Rydberg blockade on a king's graph with vacancies (53 atoms), at detuning Δ = −1

53 atoms sit on a square grid of spacing 1 (dots are empty):
  .  1  2  3  4  5  6  7
  8  9 10 11 12  . 13  .
  . 14 15 16 17 18 19  .
 20 21 22 23  . 24 25 26
 27 28 29 30  . 31 32  .
 33 34 35 36 37 38  . 39
 40 41 42 43  . 44 45 46
 47 48 49 50 51  . 52 53
A radius of 1.6 blockades 146 pairs. No such pair may be doubly excited. In units of half the Rabi frequency, H = −Σ σˣᵢ − Δk on the allowed configurations, where k counts excited atoms and Δ = −1. Bound the lowest energy E₀.

Bounds, including those on Hψ/ψ, ⟨k⟩ and the cliques' levels, are rounded outwards (lower ones down, upper ones up). Widths come from the printed bounds.

Keeping the blockade only inside the cliques {1,8,9}, {2,3,10,11}, {4,5,12}, {6,7,13}, {14,20,21}, {15,16,22,23}, {17,18,24}, {19,25,26}, {27,28,33,34}, {29,30,35,36}, {31,37,38}, {32,39}, {40,41,47,48}, {42,43,49,50}, {44,51}, {45,46,52,53} enlarges the space, which can only lower the energy. Each clique is then a superatom whose drive grows as √size, with lowest level −(−1 + √(1 + 4×4))/2 > −1.562, −(−1 + √(1 + 4×3))/2 > −1.303 and −(−1 + √(1 + 4×2))/2 = −1, so E₀ ≥ −7×1.562 − 7×1.303 − 2×1 = −22.055. Keeping it inside the larger parts {1…26} and {27…53}, with 16,112 and 20,693 states, certified diagonalization gives E₀ ≥ −9.334 − 9.600 = −18.934.

Off-diagonal elements are ≤ 0, so E₀ ≥ min Hψ/ψ for any ψ > 0 (Barta). The N(k) configurations with k excitations leave at most F(k) atoms free to be excited. Take ψ = 0.44ᵏ. Then Hψ/ψ (last column) is lowest for an excited set that leaves the most free:
k | N | F | −k/0.44 + k − 0.44F ≥
0 | 1 | 53 | −23.32
1 | 53 | 50 | −23.28
2 | 1232 | 47 | −23.23
3 | 16,601 | 44 | −23.18
4 | 144,445 | 41 | −23.14
5 | 855,999 | 38 | −23.09
6 | 3,553,297 | 35 | −23.04
7 | 10,473,575 | 32 | −22.99
8 | 22,010,895 | 30 | −23.39
9 | 32,883,358 | 26 | −22.9
10 | 34,620,229 | 23 | −22.85
11 | 25,323,340 | 19 | −22.36
12 | 12,598,755 | 16 | −22.32
13 | 4,125,962 | 12 | −21.83
14 | 841,871 | 8 | −21.34
15 | 96,219 | 4 | −20.86
16 | 4673 | 0 | −20.37
So this ψ gives E₀ ≥ −23.39. From above, ψ = 0.35ᵏ weights the rows by N×0.1225ᵏ, mostly k = 1 (5.0%), k = 2 (14.2%), k = 3 (23.4%), k = 4 (25.0%), k = 5 (18.1%), k = 6 (9.2%) and k = 7 (3.3%). The unrounded weights give ⟨k⟩ ≥ 3.810, so E₀ ≤ −(−1 + 2/0.35)⟨k⟩ ≤ −17.96.

Now let ψ be any function of k. Barta gives E₀ ≥ −23.07 if every ratio r(k) = ψ(k+1)/ψ(k) has F(k)r(k) ≤ 23.07 + k − k/r(k−1). Rounding each down:
  r(0) = 23.07/53 → 0.4352
  r(1) = (23.07 + 1 − 1/0.4352)/50 → 0.4354
  r(2) = (23.07 + 2 − 2/0.4354)/47 → 0.4356
  r(3) = (23.07 + 3 − 3/0.4356)/44 → 0.4359
  then 0.4364, 0.4371, 0.4383, 0.4406, 0.4304, 0.4292, 0.4248, 0.4302, 0.4484, 0.5898, 1.6666, 7.2674
and finally 23.07 + 16 − 16/7.2674 ≈ 37 ≥ 0. This is a tridiagonal eigenproblem with squared off-diagonals (k+1)F(k) = 53, 100, 141, 176, 205, 228, 245, 256, 270, 260, 253, 228, 208, 168, 120, 64. Rayleigh's upper bound replaces F(k) by its mean (k+1)N(k+1)/N(k), giving 53, 93.0, 121, 139, 148, 149, 144, 135, 121, 105, 88.5, 71.6, 55.3, 40.0, 25.7, 12.4.

Barta's and Rayleigh's bounds, each optimized separately, with parameters counted after symmetry and widths relative to the 17.98 that driving provably gains:
  ψ(k), from the two tridiagonal eigenvalues (16 parameters): [−23.07, −17.98], 28%
The larger parts do better from below, and narrow that to [−18.934, −17.98], 5.3%.

Elsewhere ψ(k) gives [−11.41, −10.20] at Δ = −4, [−30.58, −22.68] at Δ = 0, [−51.31, −39.04] at Δ = 2 and [−323.17, −320.62] at Δ = 20. For large Δ the ends approach −16Δ − 64/Δ and −16Δ − 12.4/Δ.